Raising a 2-RDM bound without knowing the answer: the valence electrons of BeS⁺ at 2.50 Å

BeS⁺, with its nuclei 2.50 Å apart along z. We keep 7 electrons in 8 localized ROHF/cc-pVTZ orbitals of the doublet, and freeze the other 12. Filled in the mean field: 1 = s(S), 2 = σ(Be–S), 3 = px(S). Half filled: 4 = py(S). Empty: 5 = sp(Be), 6 = py(Be), 7 = px(Be), 8 = σ*(Be–S).

H = Σ h_pq E_pq + ½ Σ (pq|rs)(E_pq E_rs − δ_qr E_ps), where E_pq = a_p†a_q + b_p†b_q, and a and b annihilate up and down electrons. Our bounds are for this finite model, defined by these rounded integrals, with h_pq = h_qp, (pq|rs) = (qp|rs) = (rs|pq) and all others zero. Repulsion integrals under 10 were replaced by their mean field. All energies are in millihartree.
h11 = −3465, h22 = −2672, h33 = −2933, h44 = −2969, h55 = −1587, h66 = −1695, h77 = −1705, h88 = −2490, h12 = −229, h15 = −118, h18 = 81, h25 = 201, h28 = 503, h37 = 180, h46 = 127, h58 = 19
(11|11) = 539, (11|22) = 332, (11|33) = 468, (11|44) = 478, (11|55) = 168, (11|66) = 188, (11|77) = 192, (11|88) = 374, (22|22) = 404, (22|33) = 330, (22|44) = 332, (22|55) = 276, (22|66) = 298, (22|77) = 298, (22|88) = 368, (33|33) = 463, (33|44) = 420, (33|55) = 177, (33|66) = 196, (33|77) = 204, (33|88) = 348, (44|44) = 483, (44|55) = 175, (44|66) = 199, (44|77) = 198, (44|88) = 351, (55|55) = 410, (55|66) = 332, (55|77) = 330, (55|88) = 246, (66|66) = 363, (66|77) = 323, (66|88) = 273, (77|77) = 359, (77|88) = 274, (88|88) = 366
(12|12) = 35, (13|13) = 98, (14|14) = 101, (18|18) = 60, (23|23) = 20, (24|24) = 19, (25|25) = 31, (26|26) = 35, (27|27) = 34, (28|28) = 101, (34|34) = 25, (37|37) = 14, (38|38) = 17, (48|48) = 17, (56|56) = 27, (57|57) = 27, (58|58) = 12, (67|67) = 19, (68|68) = 34, (78|78) = 34
(11|15) = 35, (11|18) = 25, (11|25) = −30, (11|28) = −126, (11|37) = −53, (11|46) = −42, (11|58) = −15, (22|12) = 41, (22|18) = −48, (22|25) = −46, (22|28) = −15, (22|58) = −27, (33|12) = 23, (33|15) = 27, (33|18) = −10, (33|25) = −32, (33|28) = −98, (33|37) = −46, (33|46) = −30, (33|58) = −18, (44|12) = 23, (44|15) = 28, (44|18) = −10, (44|25) = −32, (44|28) = −103, (44|37) = −39, (44|46) = −38, (44|58) = −18, (55|15) = −16, (55|18) = −29, (55|25) = 28, (55|28) = 65, (55|37) = 22, (55|46) = 17, (55|58) = 10, (66|15) = −10, (66|18) = −31, (66|28) = 70, (66|37) = 21, (66|46) = 20, (77|18) = −30, (77|28) = 68, (77|37) = 25, (77|46) = 15, (88|12) = 23, (88|15) = 14, (88|18) = −23, (88|25) = −33, (88|28) = −40, (88|37) = −12, (88|46) = −10, (88|58) = −21
(12|18) = −43, (12|28) = −13, (13|17) = −21, (13|23) = 17, (14|16) = −17, (14|24) = 17, (14|48) = −10, (15|28) = −15, (23|27) = 10, (23|38) = −13, (23|78) = 13, (24|48) = −14, (24|68) = 11, (25|58) = 17, (26|56) = 13, (26|68) = 34, (27|57) = 13, (27|78) = 33, (28|37) = 30, (28|46) = 23, (56|68) = 13, (57|78) = 13

We want a good lower bound on the energy E of the lowest doublet, and will compare with a trial state only at the end. The variational 2-RDM (two-electron reduced density matrix) lower bound, or bootstrap, is a semidefinite program. Its unknowns are the one- and two-body moments (expectation values), and it minimizes ⟨H⟩ under conditions that the true state meets. The moments that it finds, the minimizer, need not be those of any state. They can be taken real, and averaged over spin rotations and the changes of orbitals' signs that leave H unchanged. For an open shell, averaging over rotations makes the program smaller but the bound weaker. We start with the sum rules ⟨N⟩ = 7, ⟨E_pq N⟩ = 7⟨E_pq⟩ and ⟨S²⟩ = ¾, and with ⟨O†O⟩ ≥ 0 for every O that removes two electrons (the P condition), adds two (Q) or moves one (G). At each step we try further conditions, going on to larger ones, up to a limit, if none gains much. We shortlist them by their results, and from that list keep the cheapest that gains at least three quarters as much as the best.

For orbital 1, say, α1 = a1†a1, β1 = b1†b1, α1′ = 1 − α1, n1 = E11, m1 = 2 − n1, q1 = n1 − 1, S1 is its spin, and z1, s1 and d1 project on zero, single and double occupation. Numbers are computed in floating point unless they are called proved. Proved bounds are rounded outwards. Unproved energies and gains can be off by 1 in their last digit, as we round them so that they add up. Working uses the printed numbers, an expectation value given without working uses the unrounded moments, and a 0 may be a small number rounded.

Step 1. P, Q and G give −13228.690. We show a few of the moments, rounded, in units of 10⁻⁴.
moment | meaning | minimizer
m3 | holes in px(S) | 4444
n8 | electrons in σ*(Be–S) | 2605
n5 | electrons in sp(Be) | 1659
m2n8 | holes in σ(Be–S) times electrons in σ*(Be–S) | 2457
m3n8 | holes in px(S) times electrons in σ*(Be–S) | 2344
m3q4 | holes in px(S) times excess electrons in py(S) | 1755
S4·S5 | spin correlation of py(S) and sp(Be) | −830
S3·S5 | spin correlation of px(S) and sp(Be) | −735
S3·S4 | spin correlation of px(S) and py(S) | 661
E82² | a pair from σ(Be–S) to σ*(Be–S) | −3132
E82E73 | electrons from σ(Be–S) to σ*(Be–S) and from px(S) to px(Be) | −2221
E85 | an electron from sp(Be) to σ*(Be–S) | 1623

Erdahl's T1 condition is ⟨O†O + OO†⟩ ≥ 0 for any sum O of products of three annihilators. The three-body terms cancel. T2 is like T1, but for products of a creator followed by two annihilators. The negative eigenvalues of the whole T1 matrix, over spin orbitals, add up to −3372 in those units, with most weight on products of the orbitals 258 (10%), 268 (8%), 278 (7%) and 337 (5%). Those of T2 add up to −12088, led by 2†28 (6%), 2†24 (3%), 6†46 (2%) and 2†25 (2%).

To find the numbered tests, we scan thousands of simple inequalities at the minimizer, and pick a few that it breaks, favouring short ones with a large estimated gain.

(1) An odd number of electrons in σ(Be–S), sp(Be), py(Be) and σ*(Be–S) leaves a net spin. With Y = m2 − n5 − n6 − n8 + 1 and T = S2 + S5 + S6 + S8, Y + 2Tz is odd, so its square is at least 1, and averaging over rotations gives 3Y² + 4T² ≥ 3.
⟨Y²⟩ = ⟨1 + 3 m2 − n5 − n6 − n8 + 2 z2 + 2 d5 + 2 d6 + 2 d8 − 2 m2n5 − 2 m2n6 − 2 m2n8 + 2 n5n6 + 2 n5n8 + 2 n6n8⟩ = 10000 + 3(1641) − 1659 − 294 − 2605 + 2(523) + 2(105) + 2(71) + 2(551) − 2(788) − 2(377) − 2(2457) + 2(14) + 2(437) + 2(161) = 6845
⟨T²⟩ = ⟨¾ s2 + ¾ s5 + ¾ s6 + ¾ s8 + 2 S2·S5 + 2 S2·S6 + 2 S2·S8 + 2 S5·S6 + 2 S5·S8 + 2 S6·S8⟩ = ¾(595) + ¾(1448) + ¾(152) + ¾(1503) + 2(−9) + 2(−2) + 2(−289) + 2(−2) + 2(−239) + 2(−31) = 1629.5
⟨3Y² + 4T² − 3⟩ = 3(6845) + 4(1629.5) − 30000 = −2947, which is impossible.

(2) X = m3 − q4, or 3 less the electrons in px(S) and py(S), takes integer values, so X² ≥ X.
⟨X⟩ = ⟨m3 − q4⟩ = 4444 − 1358 = 3086
⟨X²⟩ = ⟨1 + m3 + 2 z3 − s4 − 2 m3q4⟩ = 10000 + 4444 + 2(72) − 8535 − 2(1755) = 2543
⟨½X(X − 1)⟩ = ½(2543) − ½(3086) = −271.5, which is impossible.

T2′ extends T2 by letting each of its two squares add its own single annihilators, on any of the same orbitals, to O. Braces limit O to some orbitals. Three sets in braces give the orbitals for each of O's three factors. Doublet or quartet limits O to that spin. We can ask that a few orbitals have a positive reduced density matrix, with only the electron numbers and spins that the other orbitals can complete. Its higher moments are new unknowns, shared with any other condition on those orbitals.
A condition's cost is its number of Lagrange multipliers: one for an equation or inequality, and r(r + 1)/2 for each spin block with r rows, which makes 6304 for P, Q and G. Its least eigenvalue is that of its matrix at the current minimizer, in the moments' units, with a row for each distinct product of operators. Its gain is the rise in the bound when we add it and solve again. A density matrix has a row for each allowed state. Higher moments are chosen to make the least eigenvalue as large as possible, even where kept conditions share them.
To search for good orbitals for a type of condition, we estimate the gains of many choices, solve with up to three of the most promising, and list the best. Other candidates may just take the orbitals of a numbered test. In all we solve with 13 conditions, and list 8.
condition | cost | least eigenvalue | gain
(1) alone | 1 | – | 0.699
density matrix of {3,4} | 15 | −34 | 0.324
(2) for every choice of orbitals | 28 | – | 0.324
density matrix of {2,5,8} | 105 | −3.8 | 0.711
quartet T2 on {3,6,7}†{3,6,7}{4,6,7} | 171 | −54 | 0.324
T1 on {1,2,5,8} | 220 | −67 | 0.439
T2 on {2,5,8} | 423 | −48 | 0.346
T2′ on {2,5,8} | 606 | −48 | 0.367
We keep (1) alone, and the bound rises to −13227.991.

Step 2. From here on we mostly pick moments that have changed a lot, or that a test below depends on.
moment | meaning | last minimizer | minimizer
m3 | holes in px(S) | 4444 | 4114
n5 | electrons in sp(Be) | 1659 | 1469
S3·S7 | spin correlation of px(S) and px(Be) | −190 | −250
S4·S6 | spin correlation of py(S) and py(Be) | −170 | −196
E82E73 | electrons from σ(Be–S) to σ*(Be–S) and from px(S) to px(Be) | −2221 | −2362

The negative eigenvalues of T1 add up to −2445, led by 337 (7%), 246 (6%), 288 (5%) and 248 (5%). Those of T2 add up to −10078, led by 2†28 (5%), 7†37 (3%), 6†46 (3%) and 2†24 (3%).

(3) While sp(Be) holds one electron, the other orbitals have spin 0 or 1, to make ½ in all. Then S5·S = ½(S² + S5² − (S − S5)²) is ¾ or −¼. So S5·S ≥ −¼ s5.
⟨S5·S⟩ = ⟨¾ s5 + S1·S5 + S2·S5 + S3·S5 + S4·S5 + S5·S6 + S5·S7 + S5·S8⟩ = ¾(1293) + (−35) + 4 + (−619) + (−726) + (−1) + (−2) + (−177) ≈ −586
⟨¼ s5 + S5·S⟩ = ¼(1293) + (−586) ≈ −263, which is impossible.

(4) The spin of py(S) can couple to py(Be) only while that holds one electron, and S4·S6 is −¾ in a singlet and ¼ in a triplet. So S4·S6 ≥ −¾ s6.
⟨¾ s6 + S4·S6⟩ = ¾(179) + (−196) ≈ −62, which is impossible.

(5) W = 2 S3·S7 + S7·S8 vanishes unless px(Be) has an unpaired electron. If only orbital 3 has one too, W ≥ −3/2, and if only 8 has, W ≥ −¾. If both have, W is ¾ in the quartet and −¾ ± ½√3 in the doublets. So, rounding down, W ≥ −(13/8) s7.
⟨(13/8) s7 + 2 S3·S7 + S7·S8⟩ = (13/8)(259) + 2(−250) + (−58) ≈ −137, which is impossible.

We solve with 11 conditions, and list 9.
condition | cost | least eigenvalue | gain
(4) alone | 1 | – | 0.109
(3) for every choice of orbitals | 8 | – | 0.415
density matrix of {4,6} | 15 | −10 | 0.114
T2′ on {4,6} | 81 | −41 | 0.114
density matrix of {3,7,8} | 105 | −3.6 | 0.225
(5) for every choice of orbitals | 336 | – | 0.240
quartet T2 on {3,4,6,7}†{3,5,6,7}{4,5,6,7} | 820 | −62 | 0.364
T1 on {2,3,5,7,8} | 875 | −66 | 0.149
T2′ on {3,4,6,7}†{3,4}{6,7} | 956 | −57 | 0.333
We keep (3) for every choice of orbitals, and the bound rises to −13227.576.

Step 3.
moment | meaning | last minimizer | minimizer
m3 | holes in px(S) | 4114 | 3597
n7 | electrons in px(Be) | 412 | 402
S3·S5 | spin correlation of px(S) and sp(Be) | −619 | −335
S3·S7 | spin correlation of px(S) and px(Be) | −250 | −254
E82E73 | electrons from σ(Be–S) to σ*(Be–S) and from px(S) to px(Be) | −2362 | −2535

The negative eigenvalues of T1 add up to −2619, led by 288 (7%), 246 (6%), 337 (5%) and 248 (5%). Those of T2 add up to −9895, led by 2†28 (7%), 2†24 (5%), 8†28 (3%) and 7†37 (2%).

(6) The spin of px(S) can couple to px(Be) only while that holds one electron. So S3·S7 ≥ −¾ s7.
⟨¾ s7 + S3·S7⟩ = ¾(279) + (−254) ≈ −45, which is impossible.

We solve with 12 conditions, and list 7.
condition | cost | least eigenvalue | gain
density matrix of {3,7} | 15 | −9.1 | 0.072
(6) for every choice of orbitals | 56 | – | 0.109
T2′ on {3,7} | 81 | −37 | 0.072
T2 on {1,2,5} | 423 | −12 | 0.236
T1 on {3,4,6,7,8} | 875 | −103 | 0.294
T2′ on {2,6,7}†{6,7}{2,3,4} | 1252 | −36 | 0.179
quartet T2 on {3,4,6,7,8} | 1275 | −51 | 0.342
We keep T1 on {3,4,6,7,8}, and the bound rises to −13227.282.

Step 4.
moment | meaning | last minimizer | minimizer
n6 | electrons in py(Be) | 314 | 303
m3q4 | holes in px(S) times excess electrons in py(S) | 1744 | 1769
S2·S3 | spin correlation of σ(Be–S) and px(S) | −167 | −148
S3·S4 | spin correlation of px(S) and py(S) | 449 | 406
E82² | a pair from σ(Be–S) to σ*(Be–S) | −3069 | −3083

The negative eigenvalues of T1 add up to −2234, led by 288 (9%), 246 (6%), 248 (5%) and 446 (5%). Those of T2 add up to −9293, led by 2†28 (7%), 2†24 (5%), 8†28 (3%) and 7†37 (2%).

(7) X = m1 + m3 − q4, or 5 less the electrons in s(S), px(S) and py(S), takes integer values, so X² ≥ X.
⟨X⟩ = ⟨m1 + m3 − q4⟩ = 185 + 3589 − 1356 = 2418
⟨X²⟩ = ⟨1 + m1 + m3 + 2 z1 + 2 z3 − s4 + 2 m1m3 − 2 m1q4 − 2 m3q4⟩ = 10000 + 185 + 3589 + 2(49) + 2(106) − 8521 + 2(115) − 2(76) − 2(1769) = 2103
⟨½X(X − 1)⟩ = ½(2103) − ½(2418) = −157.5, which is impossible.

(8) This tests the amplitude for moving an electron from py(S) to py(Be) with the T2 operators u = b6†a4a6 and v = b2†a2a6, writing (u,v) for ⟨u†v + vu†⟩.
(u,u) = ⟨α4α6β6′ + α4′α6′β6⟩ = ⟨½ n6 − d6 + ⅔ S4·S6⟩ = ½(303) − 51 + ⅔(−179) ≈ −18.8, which is already impossible
(v,v) = ⟨α2β2′α6 + α2′β2α6′⟩ = ⟨½ m2 − z2 + ⅔ S2·S6⟩ = ½(1705) − 527 + ⅔(9) = 331.5
(u,v) = ⟨−a2†b6†b2a4⟩ = ⟨⅙ E64m2 − ⅓ E62E24⟩ = ⅙(−29) − ⅓(160) ≈ −58
For O = 6u + v, (O,O) = 36(−18.8) + 331.5 + 12(−58) ≈ −1041, which is impossible.

We solve with 15 conditions, and list 10.
condition | cost | least eigenvalue | gain
T2 on {2,6}†{6}{2,4} | 46 | −28 | 0.079
(7) for every choice of orbitals | 56 | – | 0.125
density matrix of {1,3,4} | 105 | −7.7 | 0.258
T1 on {1,2,5,8} | 220 | −17 | 0.167
T2 on {1,2,5} | 423 | −12 | 0.256
T2 on {2,4,6} | 423 | −30 | 0.091
quartet T2 on {1,2}†{1,4,5,6,8}{2,4,5,6,8} | 465 | −16 | 0.453
density matrix of {1,2,5,8} | 944 | −0.83 | 1.896
quartet T2 on {3,4,6,7,8} | 1275 | −41 | 0.274
T2′ on {4,5,6,8}†{2,6}{2,4,8} | 1695 | −36 | 0.210
We keep the density matrix of {1,2,5,8}, and the bound rises to −13225.386.

Step 5.
moment | meaning | last minimizer | minimizer
m2 | holes in σ(Be–S) | 1705 | 1622
n5 | electrons in sp(Be) | 1233 | 990
S4·S5 | spin correlation of py(S) and sp(Be) | −533 | −396
E82² | a pair from σ(Be–S) to σ*(Be–S) | −3083 | −3138
E85m2 | an electron from sp(Be) to σ*(Be–S), times holes in σ(Be–S) | 806 | 753

The negative eigenvalues of T1 add up to −1572, led by 288 (13%), 246 (7%), 446 (6%) and 335 (5%). Those of T2 add up to −7113, led by 2†28 (10%), 2†24 (6%), 8†28 (3%) and 6†46 (3%).

(9) This tests the amplitude for moving an electron from σ(Be–S) to σ*(Be–S) with the T2 operators u = b2†a2a8, v = b2†a2a5, w = b3†a2a3 and x = b4†a2a4.
(u,u) = ⟨α2β2′α8 + α2′β2α8′⟩ = ⟨½ m2 − z2 + ⅔ S2·S8⟩ = 137
(v,v) = ⟨α2β2′α5 + α2′β2α5′⟩ = ⟨½ m2 − z2 + ⅔ S2·S5⟩ = 264
(w,w) = ⟨α2α3β3′ + α2′α3′β3⟩ = ⟨½ m3 − z3 + ⅔ S2·S3⟩ = 1557
(x,x) = ⟨α2α4β4′ + α2′α4′β4⟩ = ⟨½ s4 + ⅔ S2·S4⟩ = 4042
(u,v) = ⟨−a8†a5α2′ + a8†a5β2′⟩ = ⟨⅙ E85m2 − ⅓ E82E25⟩ = −13
(u,w) = ⟨−a8†b3†b2a3⟩ = ⟨⅙ E82m3 − ⅓ E83E32⟩ = −360
(u,x) = ⟨−a8†b4†b2a4⟩ = ⟨−⅙ E82 − ⅙ E82q4 − ⅓ E42E84⟩ = −801
(v,w) = ⟨−a5†b3†b2a3⟩ = ⟨⅙ E52m3 − ⅓ E53E32⟩ = −140
(v,x) = ⟨−a5†b4†b2a4⟩ = ⟨−⅙ E52 − ⅙ E52q4 − ⅓ E42E54⟩ = −372
(w,x) = ⟨−a3†b4†b3a4⟩ = ⟨⅔ S3·S4⟩ = 226
For O = 5u + 2v + w + x, (O,O) = 25(137) + 4(264) + 1557 + 4042 + 20(−13) + 10(−360) + 10(−801) + 4(−140) + 4(−372) + 2(226) = −3386, which is impossible.

Three-positivity is ⟨O†O⟩ ≥ 0 for every O with terms of degree one and three, with the three-body moments as new unknowns.
We solve with 21 conditions, and list 12. From a long list like this one we also drop some at random, but never the best of all.
condition | cost | least eigenvalue | gain
(9) with any coefficients | 10 | −112 | 0.514
T2 on {2,3,4}†{2}{3,4,5,8} | 378 | −112 | 0.514
quartet T2 on {1,2}†{1,4,5,6,8}{2,4,5,6,8} | 465 | −1.7 | 0.003
three-positivity on {2,3,7} | 1094 | −19 | 0.117
quartet T2 on {5,6,7,8}†{2,4,6,7,8}{3,4,6,7,8} | 1830 | −36 | 0.304
density matrices of {2,3,4,8} and {2,4,6,8} | 1888 | −3.3 | 4.254
T1 on {2,3,4,6,7,8} | 2695 | −63 | 0.339
T2′ on {2,3,7,8}†{2,7,8}{2,3,5,8} | 4761 | −39 | 0.256
three-positivity on {2,3,4,8} | 5732 | −86 | 1.859
T1 on {1,2,3,4}{1,3,4,8}{2,5,6,7,8} | 5931 | −117 | 0.664
T1 on {2,3,4,5,6,7,8} | 6958 | −142 | 0.796
T2 on {3,5,6,7,8}†{6,7,8}{2,3,4,5,8} | 13070 | −38 | 0.391
The last addition has cut the gain of quartet T2 on {1,2}†{1,4,5,6,8}{2,4,5,6,8} from 0.453 to 0.003. We keep the density matrices of {2,3,4,8} and {2,4,6,8}, and the bound rises to −13221.132.

We stop here, at our limit of five steps.

How much is still missing? The bound has risen by 7.558, while the sum of T2's negative eigenvalues, in units of 10⁻³, has gone from −1209 to −176. But that sum can't see what T2 itself misses, so a small one doesn't mean a small gap. To know, we need an upper bound.
A configuration lists the number of electrons in each orbital. The upper bound comes from a trial state, here the lowest doublet eigenvector, at −13214.933. Its main configurations, with their weights rounded down, are 22210000 88.5%, 20210002 2.8%, 21110011 1.9%, 22110010 1.3%, 21210001 1.1%, 21211000 0.85%. So the gap was 13.757 and is now 6.199, with 55% of it closed.

These five additions cost 3716. Leaving out each addition in turn would lose 0.000, 0.673, 0.185, 3.346 and 4.254. So (1) could now be dropped. For comparison, P, Q and G would leave 11.137 with all of T1 at a cost of 15792, or 2.278 with all of T2′ at a cost of 164856.

For the member of the multiplet with Sz = S, which S₊ annihilates, instead of the average over rotations, P, Q and G alone would cost 18200 and leave an energy gap of 7.353.

For the conditions that we kept, the Lagrange multipliers write H as a constant plus terms with nonnegative expectation values (a sum-of-squares certificate, too long to print). Rounding them and the trial state, checking in exact arithmetic and rounding the result outwards proves −13221.133 ≤ E ≤ −13214.933.
Evaluating the certificate in the trial state shows where the remaining gap is, rounded so as to add up: 1.111 in P, 0.657 in Q, 3.117 in G, 0.117 in (3) for every choice of orbitals, 0.174 in T1 on {3,4,6,7,8}, 0.355 in the density matrix of {1,2,5,8} and 0.668 in the density matrices of {2,3,4,8} and {2,4,6,8}. The other condition has under 0.001.